Casimir inequalities for the spin-(3/2, ½) Heisenberg dimerized J₁–J₂ chain

Each cell n ∈ ℤ has spins aₙ and bₙ of lengths 3/2 and ½ (ħ = 1), and

H = Σₙ [4 aₙ·bₙ + 3 bₙ·aₙ₊₁ + 2 (aₙ·aₙ₊₁ + bₙ·bₙ₊₁)].

Bound the ground-state energy per cell, e, in exact rationals by adding angular momenta.

Bounds and percentage ranges are rounded outwards (lower ends down, upper ends up), but a fraction's decimal after ≈ is rounded to the nearest. The gap and percentages come from the printed bounds.

Averaged over n, let x = ⟨aₙ·bₙ⟩, y = ⟨bₙ·aₙ₊₁⟩, z = ⟨aₙ·aₙ₊₁⟩ and u = ⟨bₙ·bₙ₊₁⟩, so that e = 4x + 3y + 2z + 2u. A block here is two groups of spins, with one coupling inside each and one between them. The pairs in a group of total length A add up to [A(A + 1) − Σs(s + 1)]/2, and groups of lengths A ≥ B have a scalar product in [−B(A + 1), AB]. A block's lowest level is a linear inequality on the means, and a linear program combines these.

Single bonds give x ≥ −5/4, y ≥ −5/4, z ≥ −15/4 and u ≥ −3/4, so e ≥ −5 − 15/4 − 15/2 − 3/2 = −71/4 = −17.75.

Blocks of three spins:
- (a₁ + b₁ + a₂)² ≥ 3/4 (spin ½ or more) puts its three pairs' sum at or above (3/4 − 2×15/4 − 3/4)/2, so x + y + z ≥ −15/4 (the last optimum had −25/4).
- With a₁ + a₂ of length 0, 1, 2 or 3, 4 b₁·(a₁ + a₂) + a₁·a₂ is at least 0 − 15/4 = −15/4, −4 − 11/4 = −27/4, −6 − 3/4 = −27/4 or −8 + 9/4 = −23/4, so 4x + 4y + z ≥ −27/4 (was −55/4).
- With b₁ + b₂ of length 0 or 1, 2 a₂·(b₁ + b₂) + 5 b₁·b₂ is at least 0 − 15/4 = −15/4 or −5 + 5/4 = −15/4, so 2x + 2y + 5u ≥ −15/4 (was −35/4).
- With b₁ + a₂ of length 1 or 2, 4 b₂·(b₁ + a₂) + b₁·a₂ is at least −4 − 5/4 = −21/4 or −6 + 3/4 = −21/4, so 4x + y + 4u ≥ −21/4 (was −37/4).
Then e = (28/15)(x + y + z) + (2/15)(4x + 4y + z) + (2/15)(2x + 2y + 5u) + (1/3)(4x + y + 4u) ≥ −7 − 9/10 − 1/2 − 7/4 = −203/20 = −10.15. An optimal point is x = −19/20, y = −1/20, z = −11/4, u = −7/20.

Blocks of four spins:
- With b₁ + a₂ of length 1 or 2, 2 (a₁ + b₂)·(b₁ + a₂) + 3 b₁·a₂ is at least −6 − 15/4 = −39/4 or −12 + 9/4 = −39/4, so 4x + 3y + 2z + 2u ≥ −39/4 (was −203/20).
Then e = (4x + 3y + 2z + 2u) ≥ −39/4 = −9.75. An optimal point is x = −3/5, y = −3/20, z = −3, u = −9/20. Such blocks of five or six gain nothing in x, y, z and u alone.

Bring in the uncoupled p = ⟨aₙ·bₙ₊₁⟩, which must cancel in the end:
- With a₁ + a₂ + b₂ of length ½, 3/2, 5/2 or 7/2, 3 b₁·(a₁ + a₂ + b₂) + a₁·a₂ + a₁·b₂ + a₂·b₂ is at least −9/4 − 15/4 = −6, −15/4 − 9/4 = −6, −21/4 + 1/4 = −5 or −27/4 + 15/4 = −3, so 4x + 3y + z + 3u + p ≥ −6.
- With a₂ + b₂ of length 1 or 2, (a₁ + a₃)·(a₂ + b₂) + 2 a₂·b₂ is at least −4 − 5/2 = −13/2 or −8 + 3/2 = −13/2, so 2x + y + 2z + p ≥ −13/2.
- a₁·b₂ ≤ ½×3/2, so p ≤ 3/4.
Then e = (2/3)(x + y + z) + (2/3)(4x + 3y + z + 3u + p) + (1/3)(2x + y + 2z + p) − p ≥ −5/2 − 4 − 13/6 − 3/4 = −113/12 ≈ −9.4167. An optimal point is x = −1/2, y = −1/4, z = −3, u = −1/3, p = 3/4.

Bring in the uncoupled q = ⟨bₙ·aₙ₊₂⟩ and r = ⟨aₙ·aₙ₊₂⟩, which must cancel in the end:
- With a₁ + b₁ + a₃ and a₂ + b₂ of lengths (½, 1), (½, 2), (3/2, 1), (3/2, 2), (5/2, 1), (5/2, 2), (7/2, 1) or (7/2, 2), 20 (a₂ + b₂)·(a₁ + b₁ + a₃) + 8 (a₁·b₁ + a₁·a₃ + b₁·a₃) + 41 a₂·b₂ is at least −405/4, −117/4, −477/4, −309/4, −477/4, −429/4, −445/4 or −477/4, so 49x + 40y + 40z + 20u + 20p + 8q + 8r ≥ −477/4.
- With a₁ + b₁ and b₂ + a₃ of lengths (1, 1), (1, 2), (2, 1) or (2, 2), −2 (a₁ + b₁)·(b₂ + a₃) + 2 a₁·b₁ + b₂·a₃ is at least −2 − 5/2 − 5/4 = −23/4, −4 − 5/2 + 3/4 = −23/4, −4 + 3/2 − 5/4 = −15/4 or −8 + 3/2 + 3/4 = −23/4, so 2x + y − 2u − 2p − 2q − 2r ≥ −23/4.
- With a₁ + b₁ of length 1 or 2, −4 a₃·(a₁ + b₁) + 3 a₁·b₁ is at least −6 − 15/4 = −39/4 or −12 + 9/4 = −39/4, so 3x − 4q − 4r ≥ −39/4.
Then e = (6/13)(4x + 3y + z + 3u + p) + (1/26)(49x + 40y + 40z + 20u + 20p + 8q + 8r) + (1/13)(2x + y − 2u − 2p − 2q − 2r) + (1/26)(3x − 4q − 4r) − (14/13)p ≥ −36/13 − 477/104 − 23/52 − 3/8 − 21/26 = −467/52 ≈ −8.9808. An optimal point is x = −49/52, y = 15/52, z = −137/52, u = −21/52, p = 3/4, q = 5/52, r = 85/52.

All two-group blocks of up to six among seven consecutive spins (ordered a₁, b₁, a₂, …), with 12 unknowns, give e ≥ −8.9540 from 8 inequalities, a separate certificate that is not printed. The uncoupled p, q and r were picked with hindsight, by trying subsets of the means in this program's certificate.

From above, take products of blocks in which two groups at full length are coupled to their least total spin. The projection theorem gives the moments, and a bond between blocks has their product. Periods of 1, 2, 3 and 4 cells were searched.
- Single spins, repeated every two cells: point a₁, b₂ up and b₁, a₂ down. Then x = −3/4, y = 3/4, z = −9/4 and u = −1/4, so e ≤ −23/4 = −5.75.
- Pairs, repeated every two cells: couple a₁ with b₁ to total spin 1, pointing up, so that ⟨a₁·b₁⟩ = −5/4, ⟨aᶻ₁⟩ = 5/4 and ⟨bᶻ₁⟩ = −1/4; likewise a₂ with b₂, pointing down. Then x = −5/4, y = 5/16, z = −25/16 and u = −1/16, so e ≤ −117/16 = −7.3125.
- Up to four spins: nothing lower was found.

Numerically, locally translation-invariant density matrices on 8 spins certify e ≥ −8.537 (2 s for the best cluster tried), and a matrix-product state of bond dimension 32 certifies e ≤ −8.390 (0.8 s). The gap between the rational bounds −8.9540 (from all two-group blocks) and −117/16 is 1.64, about 20% of |e| ≈ 8.390. By the numerical bounds, the rational lower bound's own error is 25 to 35% of that gap.

The matrix-product state has x = −1.1772, y = 0.4613, z = −2.3486, u = −0.1844, p = 0.6031, q = −0.1685 and r = 1.2086 (uncertified). Its excess over −467/52 is the sum of each inequality's slack times its multiplier:

inequality | slack | multiplier | product
4x + 3y + z + 3u + p ≥ −6 | 0.3764 | 6/13 | 0.1737
49x + 40y + 40z + 20u + 20p + 8q + 8r ≥ −477/4 | 2.7700 | 1/26 | 0.1065
2x + y − 2u − 2p − 2q − 2r ≥ −23/4 | 0.9393 | 1/13 | 0.0723
3x − 4q − 4r ≥ −39/4 | 2.0580 | 1/26 | 0.0792
p ≤ 3/4 | 0.1469 | 14/13 | 0.1582

These products, from the rounded means, add up to 0.5899.

With coupling J on the z and u bonds, e = 4x + 3y + Jz + Ju. Keep to coupled pairs. Other blocks then matter too:
- b₁·(a₁ + a₂) ≥ −½×(3 + 1), so x + y ≥ −2.
- With a₁ + a₂ of length 0, 1, 2 or 3, 6 b₁·(a₁ + a₂) + a₁·a₂ is at least 0 − 15/4 = −15/4, −6 − 11/4 = −35/4, −9 − 3/4 = −39/4 or −12 + 9/4 = −39/4, so 6x + 6y + z ≥ −39/4.
- a₂·(a₁ + a₃) ≥ −3/2×(3 + 1), so z ≥ −3.
- a₂·(a₁ + b₂ + a₃) ≥ −3/2×(7/2 + 1), so x + 2z ≥ −27/4.
- b₂·(b₁ + b₃) ≥ −½×(1 + 1), so u ≥ −1/2.

J | optimal x, y, z, u | e ≥
0 to 12/25 | −5/4, −3/4, 9/4, 1/8 | −29/4 + (19/8)J
12/25 to 12/17 | −5/4, −1/4, −3/4, 0 | −23/4 − (3/4)J
12/17 to 2 | −5/4, 9/44, −113/44, −5/44 | −193/44 − (59/22)J
2 to 15/2 | −3/4, 3/44, −3, −21/44 | −123/44 − (153/44)J
15/2 to 16 | −3/4, 1/8, −3, −1/2 | −21/8 − (7/2)J